Klein–Gordon levels of a pion bound to a hollow Cf nucleus, from both sides

In the continuum in three dimensions (ħ = c = 1, unit mass), (E − V)²ψ = (1 − ∇²)ψ with V = −0.715/4.2 for r < 4.2 and −0.715/r beyond. This models a fixed nucleus with Z = 98, with rounded parameters and no other forces, and mc² is taken as 139.6 MeV. Bound the lowest positive E for ℓ = 0, ℓ = 1 and ℓ = 2. Errors are relative to the binding energy 1 − E.

Bounds are rounded outwards (lower ones down, upper ones up). Errors come from the printed numbers.

In each sector, and for any φ(r), completing a square gives 1 − ∇² ≥ M = 1 + φ′ + (2ℓ + 2)φ/r − φ². A solution needs (E − V)² ≥ M somewhere, and V ≤ 0, so E ≥ inf L with L = V + √M. From above, a trial energy E < 1 is at or above the level once ⟨(E − V)²⟩ ≥ 1 + ⟨p²⟩ in some state, so any reduced radial function u gives E ≤ ⟨V⟩ + √(1 + ⟨p²⟩ − ⟨V²⟩ + ⟨V⟩²). From a simple start, and with coefficients from convex optimization, each step adds the term that does best and can be rounded and proved in interval arithmetic, with near ties going to the shorter formula. A few of the others, picked by rank, are compared with it, using unrounded and uncertified optima. The tables give L at a few radii, the lower bound's error, and the time to round and prove it. Errors are measured from the middle of a validated node count's interval.

Take ℓ = 0. A point nucleus gives no bound, since 0.715 > 0.5.
1. With φ = 0.2, M = 0.4/r + 0.96 and L ≥ 0.857, tightest at r ≈ 4.2.
2. Adding r e^(−0.5r) removes 68% of the error. That gain would be 82% as large with r/(100 + r²) and 27% with r/(0.25 + r²). With φ = 0.44 − 0.42r e^(−0.5r), M = 0.88/r + 0.8064 − 1.26e^(−0.5r) + 0.5796r e^(−0.5r) − 0.1764r²e^(−r) and L ≥ 0.884, tightest at r ≈ 1.8, 4.2 and 14.
3. Adding r e^(−0.2r) removes 32% of the error. That gain would be 86% as large with r/(25 + r²) and 20% with r/(0.2 + r). With φ = 0.3 − 0.426r e^(−0.5r) + 0.092r e^(−0.2r), M = 0.6/r + 0.91 + 0.276e^(−0.2r) − 0.0736r e^(−0.2r) − 0.008464r²e^(−0.4r) − 1.278e^(−0.5r) + 0.4686r e^(−0.5r) + 0.078384r²e^(−0.7r) − 0.181476r²e^(−r) and L ≥ 0.8881, tightest at r ≈ 1.4, 4.2 and 9.4.
A node count gives 0.896786 < E < 0.896787.
step | L(1) | L(2.7) | L(4.7) | L(7.3) | L(10) | error | time
1 | 0.996 | 0.882 | 0.870 | 0.909 | 0.928 | 39% | 10 ms
2 | 0.929 | 0.890 | 0.896 | 0.901 | 0.890 | 12% | 60 ms
3 | 0.9027 | 0.9023 | 0.8957 | 0.8928 | 0.8885 | 8.4% | 0.1 s
u = r e^(−0.26r) has ⟨p²⟩ = 0.0676, ⟨V⟩ ≈ −0.13014 and ⟨V²⟩ ≈ 0.01859, so the root is about 1.03245 and E ≤ 0.9024 (5.4%). u = r e^(−0.509√(r² + 64)) has ⟨p²⟩ ≈ 0.073219, ⟨V⟩ ≈ −0.138459 and ⟨V²⟩ ≈ 0.020330, so the root is about 1.035403 and E ≤ 0.89695 (0.16%). The Schrödinger level, near 0.89799 with its rest mass, is too high by about 1.2%.

Take ℓ = 1. As V ≥ −0.715/r, N = ½ + √(2.25 − 0.511225) ≈ 1.81863 gives E ≥ N/√(N² + 0.511225) ≥ 0.9306 (20%).
1. With φ = 0.36, M = 1.44/r + 0.8704 and L ≥ 0.9312, tightest at r ≈ 4.2.
2. Adding r e^(−r) removes 66% of the error. That gain would be 48% as large with e^(−0.5r). With φ = 0.34 − 0.76r e^(−r), M = 1.36/r + 0.8844 − 3.8e^(−r) + 1.2768r e^(−r) − 0.5776r²e^(−2r) and L ≥ 0.9385, tightest at r ≈ 4.2 and 8.0.
A node count gives 0.9422602 < E < 0.9422603.
step | L(2) | L(4.7) | L(7.5) | L(11) | L(20) | error | time
1 | 1.0909 | 0.9327 | 0.9354 | 0.9357 | 0.9350 | 19% | 20 ms
2 | 0.9931 | 0.9400 | 0.9386 | 0.9391 | 0.9402 | 6.5% | 80 ms
u = r² e^(−0.29r) has ⟨p²⟩ = 0.0841, ⟨V⟩ ≈ −0.09705 and ⟨V²⟩ ≈ 0.01094, so the root is about 1.04047 and E ≤ 0.9435 (2.1%). u = r^2.61 e^(−0.385r) has ⟨p²⟩ ≈ 0.0889549, ⟨V⟩ ≈ −0.1005546 and ⟨V²⟩ ≈ 0.0114544, so the root is about 1.0428862 and E ≤ 0.942332 (0.12%).

Take ℓ = 2. As V ≥ −0.715/r, N = ½ + √(6.25 − 0.511225) ≈ 2.895574 gives E ≥ N/√(N² + 0.511225) ≥ 0.97084 (0.75%).
1. With φ = 0.251, M = 1.506/r + 0.936999 and L ≥ 0.9679, tightest at r ≈ 4.2 and ∞.
2. Adding r/(0.25 + r²) removes 93% of the error. That gain would be 99.7% as large with r/(0.5 + r). With φ = 0.2397 + 0.105r/(0.25 + r²), M = 1.4382/r + 0.94254391 + 0.735/(0.25 + r²) − 0.050337r/(0.25 + r²) − 0.221025r²/(0.25 + r²)² and L ≥ 0.97083, tightest at r ≈ 4.2.
A node count gives 0.9710559 < E < 0.9710560.
step | L(5) | L(8.8) | L(14) | L(20) | L(30) | error | time
1 | 0.9697 | 0.9714 | 0.9710 | 0.9704 | 0.9697 | 11% | 20 ms
2 | 0.97085 | 0.97084 | 0.97084 | 0.97084 | 0.97084 | 0.78% | 90 ms
u = r³ e^(−0.24r) has ⟨p²⟩ = 36/625 = 0.0576, ⟨V⟩ ≈ −0.0570243 and ⟨V²⟩ ≈ 0.0038508, so the root is about 1.0281055 and E ≤ 0.971082 (0.090%). u = r³ e^(−0.245√(r² + 2.25)) has ⟨p²⟩ ≈ 0.0590067, ⟨V⟩ ≈ −0.0577201 and ⟨V²⟩ ≈ 0.0039329, so the root is about 1.0287883 and E ≤ 0.971069 (0.045%).

Without the node counts, the best bounds above put the steps from one of these levels to the next between 5.8 and 7.6 MeV, and between 3.97 and 4.55 MeV.